18 spin-polarized electrons on Haldane's sphere at 2l = 33 with Coulomb repulsion

N = 18 spin-polarized electrons share the 34 orbitals of one Landau level on a sphere, a finite shell with l = 33/2. That is the value 2l = 2 N − 3 of the Moore–Read ν = 1/2 state. With n_m the number of pairs of angular momentum 2l − m (m odd), and Haldane's pseudopotentials V_m as coefficients,
H = 0.459 n₁ + 0.2913 n₃ + 0.2331 n₅ + 0.2017 n₇ + 0.1816 n₉ + 0.1676 n₁₁ + 0.1572 n₁₃ + 0.1493 n₁₅ + 0.1432 n₁₇ + 0.1383 n₁₉ + 0.1345 n₂₁ + 0.1314 n₂₃ + 0.1291 n₂₅ + 0.1273 n₂₇ + 0.126 n₂₉ + 0.1253 n₃₁ + 0.1249 n₃₃.
These are the rounded values for 1/r (in units of e²/εℓ) in the n = 0 Landau level, with r the chord in magnetic lengths ℓ and radius √(33/2). There is no neutralizing background. Bound the ground-state energy E.

Bounds are rounded outwards (lower ones down, upper ones up), and the certificate's constant down. Gaps come from the printed numbers, and the shares of the excess are rounded to sum to 100%.

The 17 numbers n_m ≥ 0 sum to 153. Spread evenly over the pair states they give 32.887, the mean energy of all 2.2×10⁹ states. The occupations 0111100000011111111000000011111100 of the L_z orbitals give E ≤ 31.661. An unrestricted determinant (0.5 s) gives E ≤ 31.505. Gaps to the best upper bound are given as shares of the 1.382 gained below that mean.

Minimizing ⟨H⟩ over mean n_m, under conditions that every state obeys, bounds E from below. The rank-k density multipole has the square G_k = 18 + 2 Σ R_k(m) n_m ≥ 0, where the 6j symbol in R_k(m) = 34(−1)^m{33/2 33/2 33−m; 33/2 33/2 k} makes it a polynomial in x = (33 − m)(34 − m)/577.5 − 1: R₁ = x, R₂ = (1155 x² + 2 x − 385)/768. The 16 holes form h_m = n_m − (1/17) w_m ≥ 0 pairs in a channel of w_m states, so n₁ ≥ 65/17, n₃ ≥ 61/17, n₅ ≥ 57/17 and so on.
With G₁ alone, the minimum 26.497 has n₉ ≈ 61.09 and n₁₁ ≈ 91.91, where R₁ ≈ 0.039, −0.124 and G₁ = 0. Dually, with rounded multipliers, every V_m ≥ 0.1782 + 0.0860 R₁, and Σ R_k n_m ≥ −9, so E ≥ 153·0.1782 − 9·0.0860 ≥ 26.490.
With G₁ and G₂ alone, the minimum 28.568 has n₅ = 540/29, n₇ ≈ 96.92 and n₃₃ ≈ 37.46, where R₂ ≈ −0.252, −0.431, 1.000 and G₁ = G₂ = 0. Dually, again with rounded multipliers, every V_m ≥ 0.1965 + 0.1198 R₁ + 0.0481 R₂, so E ≥ 153·0.1965 − 9·0.1679 ≥ 28.553.
With G₁, …, G₃ alone, the minimum 29.879 has n₃ ≈ 18.97, n₅ ≈ 60.63, n₁₇ ≈ 14.05 and n₁₉ ≈ 59.35, where R₃ ≈ −0.346, −0.446, 0.426, 0.314 and G₁ = G₂ = G₃ = 0.
With G₁, …, G₄ alone, the minimum 30.298 has n₃ ≈ 40.38, n₅ ≈ 23.29, n₁₃ ≈ 19.20, n₁₅ ≈ 54.47 and n₃₃ ≈ 15.66, where R₄ ≈ −0.427, −0.139, 0.128, −0.122, 1.000 and G₁ = G₂ = G₃ = G₄ = 0.
Each row gives the bound, and the multipole that its minimum violates most, both from unrounded n_m.
conditions | E ≥ | gap | worst multipole | time
G_k, k ≤ 1 | 26.497 | 362% | G₂ = −131 | <1 ms
G_k, k ≤ 2 | 28.568 | 213% | G₃ = −132 | 1 ms
G_k, k ≤ 3 | 29.879 | 118% | G₄ = −75 | 2 ms
G_k, k ≤ 4 | 30.298 | 87% | G₅ = −62 | 2 ms
G_k, k ≤ 5 | 30.468 | 75% | G₁₄ = −38 | 3 ms
G_k, k ≤ 6 | 30.566 | 68% | G₂₃ = −28 | 4 ms
G_k, k ≤ 8 | 30.566 | 68% | G₂₃ = −28 | 5 ms
G_k, k ≤ 10 | 30.567 | 68% | G₁₃ = −28 | 6 ms
G_k, k ≤ 12 | 30.567 | 68% | G₁₃ = −23 | 10 ms
G_k, k ≤ 16 | 30.663 | 61% | G₂₅ = −2.0 | 20 ms
G_k, k ≤ 20 | 30.663 | 61% | G₂₅ = −2.0 | 30 ms
G_k, k ≤ 28 | 30.665 | 61% | all ≥ 0 | 60 ms
all G_k, holes | 30.671 | 60% | all ≥ 0 | 0.1 s
Onsager's choice, subtracting the potential's own multipole expansion, gives 28.383 (gap 226%).

A rounded certificate for the full linear program subtracts
0.09221 G₁ + 0.06711 G₂ + 0.0423 G₃ + 0.02024 G₄ + 0.00619 G₅ + 0.00222 G₁₁ + 0.00418 G₁₂ + 0.0049 G₁₃ + 0.00349 G₁₄ + 0.00167 G₁₅ + 0.00046 G₁₆ + 0.00626 h₇ + 0.00006 h₁₇ + 0.00094 h₂₉ + 0.00274 h₃₁ + 0.00377 h₃₃
from H, leaving the constant −4.388302 and pair energies ≥ 0.229141. So E ≥ 153·0.229141 − 4.388302 ≥ 30.670. The best trial state's excess of 0.835 over that sits, by unrounded values, in G₃ (23%), G₂ (21%), G₄ (16%), G₁ (10%), h₇ (7%) and G₅ (7%), with the other 16% in smaller terms. The unrounded certificate, which isn't printed, proves the stronger 30.671.

For cubic O, O†O + OO† has no three-body part, so it constrains the n_m too. Its positivity for O = a†a†a† (T1: 45 blocks up to 6×6, 0.1 s) gives 30.900 (gap 44%). Adding O = a†a†a (T2: 49 blocks up to 17×17, 0.3 s) gives 31.041 (gap 34%). In all, 31.041 ≤ E ≤ 31.505, with the lower bound from the run with T2, whose own certificate isn't printed.

The mean n_m for m ≤ 19 at each optimum, and the structure factor from all the unrounded n_m (uncertified):
m | x | spread evenly | linear program | + T1, T2 | best trial
1 | 0.83 | 17.73 | 3.89 | 8.05 | 11.36
3 | 0.61 | 16.64 | 35.81 | 25.48 | 20.70
5 | 0.41 | 15.55 | 13.09 | 16.55 | 17.09
7 | 0.22 | 14.45 | 3.12 | 11.02 | 12.27
9 | 0.04 | 13.36 | 12.53 | 11.98 | 12.31
11 | −0.12 | 12.27 | 17.58 | 13.74 | 13.65
13 | −0.27 | 11.18 | 21.99 | 13.41 | 13.22
15 | −0.41 | 10.09 | 9.09 | 11.33 | 10.96
17 | −0.53 | 9.00 | 1.94 | 8.89 | 8.45
19 | −0.64 | 7.91 | 2.46 | 7.21 | 6.96
G_k/18 for k = 1, …, 12, linear program: 0, 0, 0, 0, 0, 0.34, 3.57, 1.48, 0.60, 1.01, 0, 0.
+ T1, T2: 0.00, 0.03, 0.10, 0.20, 0.32, 1.16, 1.58, 1.09, 0.82, 0.61, 0.45, 0.33.
Best trial: 0.05, 0.14, 0.26, 0.38, 0.48, 0.83, 1.30, 0.71, 0.66, 0.60, 0.52, 0.47.

Adding ⟨H⟩ ≤ 31.505 and extremizing each quantity proves that every ground state has 7.90 ≤ ⟨n₁⟩ ≤ 13.85, 9.96 ≤ ⟨n₃⟩ ≤ 27.22, 2.01 ≤ ⟨G₇⟩ ≤ 41.59 and G₁ ≤ 5.23. As L(L + 1) = 288.75 G₁, its angular momentum is L ≤ 38, out of a possible 144.